Inner projections for two anyons with statistics parameter 3/4 in a trap, with van der Waals repulsion

Two anyons in a plane gain the phase exp(iπα), α = 3/4, on exchange, and their wavefunction vanishes at contact. They have H = ½(p₁² + p₂² + r₁² + r₂²) + V in oscillator units, with V = 100/r⁶ at distance r. E is the lowest level with relative angular momentum −2 + α and an unexcited centre of mass.

Bounds are rounded outwards (lower ones down, upper ones up). Gaps come from the printed numbers.

Write the state as f(r) times the free r^(5/4) exp(−r²/4). On f, H = 13/4 + K + V, and means ⟨…⟩ have the weight r^(7/2) exp(−r²/2). Here Krᵏ = k rᵏ − k(k + 5/2) rᵏ⁻², so Kr = −(7/2)/r + r and Kr² = −9 + 2r². Its levels are 0, 2, 4, … ⟨Krᵏ⟩ = 0 and ⟨r⟩ = μ = √2 Γ(11/4)/Γ(9/4) ≈ 2.007553 give ⟨r⁻¹⟩ = (2/7)μ, ⟨r²⟩ = 9/2, ⟨r³⟩ = (11/2)μ, ⟨r⁴⟩ = 117/4, ⟨r⁵⟩ = (165/4)μ, ⟨r⁶⟩ = 1989/8, ⟨r⁷⟩ = (3135/8)μ, ⟨r⁸⟩ = 41769/16, ⟨r⁹⟩ = (72105/16)μ and ⟨r¹⁰⟩ = 1044225/32.

Schwarz's inequality gives V ≥ |g⟩⟨g|/⟨g²/V⟩ for any g. Choosing g = (K − ε)f makes this weaker repulsion solvable: it lifts as many of K's levels above ε as the quadratic form G = ⟨fg⟩ + ⟨g²/V⟩ has negative directions. Try f = 1, with Kf = 0 and 1/V = r⁶/100:
⟨r⁶f²⟩ = ⟨r⁶⟩ = 1989/8.
So G = (1989/800)ε² − ε, negative from 0 to 0.402. Hence E − 13/4 ≥ 0.402.

At ε = 1.22, one level must be lifted:
f = 1 − 0.83r − 0.06r²
g = 2.905/r − 0.68 + 0.1826r − 0.0468r²
⟨fg⟩ ≈ ⟨2.905/r − 3.09115 + 0.5727r − 0.157558r² + 0.027888r³ + 0.002808r⁴⟩ ≈ −0.59411
⟨g²/V⟩ ≈ ⟨0.0843903r⁴ − 0.039508r⁵ + 0.0152331r⁶ − 0.00520244r⁷ + 0.000969908r⁸ − 0.000170914r⁹ + 0.0000219024r¹⁰⟩ ≈ 0.59165.
G ≈ −0.00246 < 0, so E − 13/4 ≥ 1.22. Bazley's projection on 1, 2, 4, 8 and 16 of K's eigenfunctions gives 0.402, 0.991, 1.293, 1.304 and 1.3268.

Building f from the first n of 1, r, r², …, with Rayleigh–Ritz in r, r², r³, …, encloses E − 13/4. Gaps are relative to V's shift of this level, about 1.33.
n | lower | upper | gap | time
2 | 1.17 | 1.74 | 43% | 10 ms
3 | 1.22 | 1.46 | 18% | 10 ms
4 | 1.279 | 1.359 | 6.0% | 10 ms
6 | 1.320 | 1.346 | 2.0% | 20 ms
8 | 1.3238 | 1.3316 | 0.59% | 30 ms
12 | 1.3274 | 1.3286 | 0.090% | 60 ms
16 | 1.32796 | 1.32814 | 0.014% | 0.10 s
24 | 1.328056 | 1.328068 | 0.00090% | 0.23 s
So 4.578056 ≤ E ≤ 4.578068.